Solvable potentials from below for an octic potential on the line

(a) A particle on the line has H = −d²/dx² + V with V = x⁸/4 + 4x⁴ + 9x² (ħ²/2m = 1). E₀ < E₁ < … are its levels among even states. Bound the first levels from below, each by its own solvable potential, and enclose the spacing E₁ − E₀.
(b) As in (a), with V = 4x⁸ + 4x⁴ + 9x².

Bounds are rounded outwards (lower ones down, upper ones up). Percentages and bounds on E₁ − E₀ come from the rounded numbers as printed.

(a) By symmetry all formulas are written for x > 0.

By the min–max principle, V ≥ V₀ + C everywhere puts each level at least C above the matching level of V₀. The best V₀ can differ for each n.

Level n = 0. The harmonic potential V₀ = 169x²/16 has levels eₙ = (13/4)(4n + 1). Since
  V − V₀ + 1/6 = x⁸/4 + 4x⁴ − 25x²/16 + 1/6 = (1875/512)(x² − 16/75)² + x⁸/4 + 173x⁴/512 ≥ 0
min–max gives E₀ ≥ 13/4 − 1/6 = 37/12.

Level n = 1. The harmonic potential V₀ = 16x² has levels eₙ = 4(4n + 1). Since
  V − V₀ + 3 = x⁸/4 + 4x⁴ − 7x² + 3 = (x² − 1)²(x⁴/4 + x²/2 + 3/4) + 4(x² − 3/4)² ≥ 0
min–max gives E₁ ≥ 20 − 3 = 17.

Level n = 2. With the same comparison to V₀ = 16x², min–max gives E₂ ≥ 36 − 3 = 33.

Upper bounds. The eigenvalues of H on any two-dimensional subspace, its Ritz values, lie above E₀ and E₁ in turn. Take φ = e^(−2x²) and the orthogonal χ = (x² − 1/8)φ. Matrix elements are taken as (g, Hh) = ∫(g′h′ + Vgh). Averaging over the normalized φ², ⟨xⁿ⁺²⟩/⟨xⁿ⟩ = (n + 1)/8, so ⟨x²⟩ = 1/8, ⟨x⁴⟩ = 3/64, ⟨x⁶⟩ = 15/512, ⟨x⁸⟩ = 105/4096, ⟨x¹⁰⟩ = 945/32768 and ⟨x¹²⟩ = 10395/262144. Then
  (φ, Hφ) = ⟨x⁸/4 + 4x⁴ + 25x²⟩ = 105/16384 + 3/16 + 25/8 = 54377/16384
  (φ, Hχ) = ⟨x¹⁰/4 − x⁸/32 + 4x⁶ + 49x⁴/2 − 89x²/8⟩ = 945/131072 − 105/131072 + 15/128 + 147/128 − 89/64 = −1943/16384
  (χ, Hχ) = ⟨x¹²/4 − x¹⁰/16 + 1025x⁸/256 + 24x⁶ − 355x⁴/16 + 409x²/64⟩ = 10395/1048576 − 945/524288 + 107625/1048576 + 45/64 − 1065/1024 + 409/512 = 300241/524288
  ‖χ‖² = ⟨x⁴ − x²/4 + 1/64⟩ = 3/64 − 1/32 + 1/64 = 1/32
The Ritz values solve (E − 54377/16384)(E − 300241/16384) = 3775249/8388608, so E₀ ≤ 177309/16384 − √((30733/4096)² + 3775249/8388608) < 3.29 and E₁ ≤ 177309/16384 + √((30733/4096)² + 3775249/8388608) < 18.36.

So 3.08 ≤ E₀ ≤ 3.29 and 17.00 ≤ E₁ ≤ 18.36, which gives 13.71 ≤ E₁ − E₀ ≤ 15.28. Numerically (not certified) the levels are 3.284, 18.270 and 36.443, so the lower bounds 3.08, 17.00 and 33.00 miss by 1.4%, 8.5% and 23% of the first spacing.

(b) Level n = 0. The harmonic potential V₀ = 100x²/9 has levels eₙ = (10/3)(4n + 1). Since
  V − V₀ + 4/15 = 4x⁸ + 4x⁴ − 19x²/9 + 4/15 = 4(x⁴ − 1/12)² + (14/3)(x² − 19/84)² + 1/7560 ≥ 0
min–max gives E₀ ≥ 10/3 − 4/15 = 46/15.

Level n = 1. The harmonic potential V₀ = 16x² has levels eₙ = 4(4n + 1). Since
  V − V₀ + 7/3 = 4x⁸ + 4x⁴ − 7x² + 7/3 = (x² − 1/2)²(4x⁴ + 4x² + 4) + 3(x² − 2/3)² ≥ 0
min–max gives E₁ ≥ 20 − 7/3 = 53/3.

Level n = 2. The harmonic potential V₀ = 25x² has levels eₙ = 5(4n + 1). Since
  V − V₀ + 9 = 4x⁸ + 4x⁴ − 16x² + 9 = x²(x² − 1)²(4x² + 8) + 16(x² − 3/4)² ≥ 0
min–max gives E₂ ≥ 45 − 9 = 36.

Upper bounds. Take φ = e^(−5x²/2) and the orthogonal χ = (x² − 1/10)φ. Averaging over the normalized φ², ⟨xⁿ⁺²⟩/⟨xⁿ⟩ = (n + 1)/10, so ⟨x²⟩ = 1/10, ⟨x⁴⟩ = 3/100, ⟨x⁶⟩ = 3/200, ⟨x⁸⟩ = 21/2000, ⟨x¹⁰⟩ = 189/20000 and ⟨x¹²⟩ = 2079/200000. Then
  (φ, Hφ) = ⟨4x⁸ + 4x⁴ + 34x²⟩ = 21/500 + 3/25 + 17/5 = 1781/500
  (φ, Hχ) = ⟨4x¹⁰ − 2x⁸/5 + 4x⁶ + 168x⁴/5 − 67x²/5⟩ = 189/5000 − 21/5000 + 3/50 + 126/125 − 67/50 = −149/625
  (χ, Hχ) = ⟨4x¹² − 4x¹⁰/5 + 101x⁸/25 + 166x⁶/5 − 669x⁴/25 + 317x²/50⟩ = 2079/50000 − 189/25000 + 2121/50000 + 249/500 − 2007/2500 + 317/500 = 10141/25000
  ‖χ‖² = ⟨x⁴ − x²/5 + 1/100⟩ = 3/100 − 1/50 + 1/100 = 1/50
The Ritz values solve (E − 1781/500)(E − 10141/500) = 44402/15625, so E₀ ≤ 5961/500 − √((209/25)² + 44402/15625) < 3.40 and E₁ ≤ 5961/500 + √((209/25)² + 44402/15625) < 20.46.

So 3.06 ≤ E₀ ≤ 3.40 and 17.66 ≤ E₁ ≤ 20.46, which gives 14.26 ≤ E₁ − E₀ ≤ 17.40. Numerically (not certified) the levels are 3.380, 20.082 and 43.353, so the lower bounds 3.06, 17.66 and 36.00 miss by 1.9%, 15% and 44% of the first spacing.